Zero-energy scattering off a soft barrier

(a) In three dimensions H = −∇² + V (ħ²/2m = 1), with V = 40 + 40r − 80r² for r < 1 and V = 0 beyond. The regular zero-energy solution with ℓ = 2 has the radial part r²(1 − a/r⁵) outside. Enclose a.
(b) As in (a), with V = 40 + 120r − 160r² in place of 40 + 40r − 80r².

Bounds are rounded outwards (lower ones down, upper ones up). Gaps and percentages come from the rounded numbers as printed.

(a) Write that part as r²f. Then f + Kf = 1, where K takes each rⁿ in Vf to ((n + 7)/5 − rⁿ⁺²)/((n + 2)(n + 7)). K is positive for the product (f, g) = (1/5)∫Vfg r⁶dr, and a = (1, (1 + K)⁻¹1). The Born terms are mₖ = (1, Kᵏ1).

m₀ = (1, 1) = 8/7 + 1 − 16/9 = 23/63. As K ≥ 0, a ≤ 23/63 < 0.3651.

K1 = 8/3 − 20r²/7 − 5r³/3 + 20r⁴/9, so m₁ = (1, K1) = 64/21 + 8/3 − 1376/189 − 76/21 + 3160/693 + 100/27 − 320/117 = 9280/27027. Schwinger's a ≥ 2(1, g) − (g, (1 + K)g) with constant g gives a ≥ m₀²/(m₀ + m₁) = (23/63)²/(19147/27027) > 0.1881.

m₂ = (K1, K1) = 512/63 + 64/9 − 14848/567 − 1216/63 + 440320/14553 + 125200/3969 − 427880/17199 − 27500/1323 + 15760/1701 + 800/81 − 6400/1377 = 10997908/28945917. The same step on m₀ − a = (1, K(1 + K)⁻¹1) gives a ≤ m₀ − m₁²/(m₁ + m₂) = 23/63 − (9280/27027)²/(20936788/28945917) < 0.2021.

So 0.1881 ≤ a ≤ 0.2021, a gap of 7.0% of a itself. Numerically (uncertified) a ≈ 0.19887. On the same scale the lower bound misses it by 5.4%, and the upper bounds 0.3651 and 0.2021 by 84% and 1.6%. The partial sums of the Born series Σ(−1)ᵏmₖ are 0.365, 0.0217 and 0.402, and it diverges, since its terms have begun to grow.

(b) m₀ = (1, 1) = 8/7 + 3 − 32/9 = 37/63. As K ≥ 0, a ≤ 37/63 < 0.588.

K1 = 4 − 20r²/7 − 5r³ + 40r⁴/9, so m₁ = (1, K1) = 32/7 + 12 − 352/21 − 76/7 + 40/63 + 200/9 − 1280/117 = 712/819. Schwinger's a ≥ 2(1, g) − (g, (1 + K)g) with constant g gives a ≥ m₀²/(m₀ + m₁) = (37/63)²/(1193/819) = 17797/75159 > 0.236.

m₂ = (K1, K1) = 128/7 + 48 − 4864/63 − 608/7 + 53440/4851 + 94000/441 − 105320/1911 − 40300/441 − 101600/1701 + 3200/27 − 51200/1377 = 43458700/28945917. The same step on m₀ − a = (1, K(1 + K)⁻¹1) gives a ≤ m₀ − m₁²/(m₁ + m₂) = 37/63 − (712/819)²/(68622916/28945917) < 0.269.

So 0.236 ≤ a ≤ 0.269, a gap of 13% of a itself. Numerically (uncertified) a ≈ 0.2589. On the same scale the lower bound misses it by 8.8%, and the upper bounds 0.588 and 0.269 by 127% and 3.9%. The partial sums of the Born series Σ(−1)ᵏmₖ are 0.587, −0.282 and 1.22, and it diverges, since its terms have begun to grow.